Ground-state bootstrap of three planar rotors with nematic coupling

The angles φⱼ have period 2π, and nⱼ = −i ∂/∂φⱼ has no cut-off. H = n₁² + 0.5n₂² + n₃² + V, with
  V = −2 cos 2φ₁ − 2 cos 2φ₂ − 2 cos 2φ₃ − 6 cos(2φ₁ − 2φ₃) − 6 cos(2φ₂ − 2φ₃).
Bound the ground energy E₀ on both sides.

Bounds are rounded outwards (lower ones down, upper ones up). Gaps and growth factors come from the printed numbers.

The ground state is invariant under φ₃ → φ₃ + π, φ₂ → φ₂ + π, φ₁ → φ₁ + π and (φ₁, φ₂, φ₃) → (−φ₁, −φ₂, −φ₃). For an angle θ, write i[H, θ] = 2κm with [θ, m] = i, and V′ = i[m, V]. The stationarity of m sin tθ is the recursion 2κt⟨m cos tθ m⟩ = ⟨V′ sin tθ⟩ − ½κt³⟨cos tθ⟩. For instance, at t = 1:
  θ = 2φ₁: κ = 4, m = 0.5n₁, V′ = 2 sin 2φ₁ + 6 sin(2φ₁ − 2φ₃)
    ⟨m cos θ m⟩ = 0.125 − 0.25⟨cos 2φ₁⟩ + 0.375⟨cos 2φ₃⟩ − 0.125⟨cos 4φ₁⟩ − 0.375⟨cos(4φ₁ − 2φ₃)⟩
  θ = 2φ₁ − 2φ₃: κ = 8, m = 0.25n₁ − 0.25n₃, V′ = sin 2φ₁ − sin 2φ₃ + 6 sin(2φ₁ − 2φ₃) + 3 sin(2φ₂ − 2φ₃)
    ⟨m cos θ m⟩ = (6 + ⟨cos 2φ₁⟩ + ⟨cos 2φ₃⟩ − 8⟨cos(2φ₁ − 2φ₃)⟩ + 3⟨cos(2φ₁ − 2φ₂)⟩ − ⟨cos(4φ₁ − 2φ₃)⟩ − ⟨cos(2φ₁ − 4φ₃)⟩ − 6⟨cos(4φ₁ − 4φ₃)⟩ − 3⟨cos(2φ₁ + 2φ₂ − 4φ₃)⟩)/32
  θ = 2φ₂: κ = 2, m = 0.5n₂, V′ = 2 sin 2φ₂ + 6 sin(2φ₂ − 2φ₃)
    ⟨m cos θ m⟩ = 0.25 − 0.25⟨cos 2φ₂⟩ + 0.75⟨cos 2φ₃⟩ − 0.25⟨cos 4φ₂⟩ − 0.75⟨cos(4φ₂ − 2φ₃)⟩

For a real periodic F, H is the local energy ε = (H exp F)/exp F plus a positive form in the operators ∂ⱼ − ∂ⱼF. Take
  F = 0.42 cos 2φ₁ + 0.6 cos 2φ₂ + 0.38 cos 2φ₃ + 0.34 cos(2φ₁ − 2φ₃) + 0.4 cos(2φ₂ − 2φ₃)
  ∂₁F = −0.84 sin 2φ₁ − 0.68 sin(2φ₁ − 2φ₃)
  ∂₂F = −1.2 sin 2φ₂ − 0.8 sin(2φ₂ − 2φ₃)
  ∂₃F = −0.76 sin 2φ₃ + 0.68 sin(2φ₁ − 2φ₃) + 0.8 sin(2φ₂ − 2φ₃)
  ε = −1.944 − 0.8368 cos 2φ₁ − 1.408 cos 2φ₂ − 1.5312 cos 2φ₃ + 0.3528 cos 4φ₁ − 3.28 cos(2φ₁ − 2φ₃) − 0.544 cos(2φ₁ − 2φ₂) + 0.36 cos 4φ₂ − 3.6 cos(2φ₂ − 2φ₃) + 0.2888 cos 4φ₃ + 0.5712 cos(4φ₁ − 2φ₃) + 0.5168 cos(2φ₁ − 4φ₃) + 0.48 cos(4φ₂ − 2φ₃) + 0.608 cos(2φ₂ − 4φ₃) + 0.4624 cos(4φ₁ − 4φ₃) + 0.544 cos(2φ₁ + 2φ₂ − 4φ₃) + 0.48 cos(4φ₂ − 4φ₃)
A sum of squares proves ε ≥ −9.6, so E₀ ≥ −9.6.

At level L, an operator O combines products of up to L of V's exponentials, and of up to L − 1 with one nⱼ. Every state has ⟨O†O⟩ ≥ 0, and the ground state is stationary and has ⟨O†[H, O]⟩ ≥ 0 too. The least and greatest ⟨H⟩ that they allow bound E₀, by exactly checked semidefinite duals. The gap is from the lower bound to the best trial energy, relative to the energy gained from V, −E₀ ≈ 7.76.

L | operators | lower, from ⟨O†O⟩ alone | lower | upper | gap | seconds
1 | 14 | −9.00 | −8.70 | none | 0.12 | 0.09
2 | 78 | −7.89 | −7.787 | −4.50 | 0.0030 | 12

Trial states give E₀ ≤ −7.10 (a product state) and E₀ ≤ −7.764 (all |nⱼ| ≤ 13). With constraints left out at level 2:

restriction | lower | distance from the best trial energy grows by
no exponential multiplies an nⱼ | −8.03 | ×12
no new operator uses 2φ₁ − 2φ₃ | −7.841 | ×3.3
no new operator uses 2φ₃ | −7.814 | ×2.2

The constraints bound other means too. The last two columns are uncertified.

mean of | certified at level 2, with ⟨H⟩ ≤ the trial energy | an optimum of ⟨O†O⟩ ≥ 0 at level 1 | product state
cos(2φ₁ − 2φ₃) | [0.619, 0.646] | 0.66 | 0.56
cos(2φ₂ − 2φ₃) | [0.682, 0.697] | 0.71 | 0.63
cos 2φ₁ | [0.652, 0.686] | 0.65 | 0.72
cos 2φ₂ | [0.748, 0.766] | 0.74 | 0.81

Second-order perturbation theory gives −7.250, which is provably too high. The harmonic approximation min V + ½Σω, with min V ≈ −18 and ω ≈ 3.40, 6.89, 12.21, gives −6.75, which is provably too high.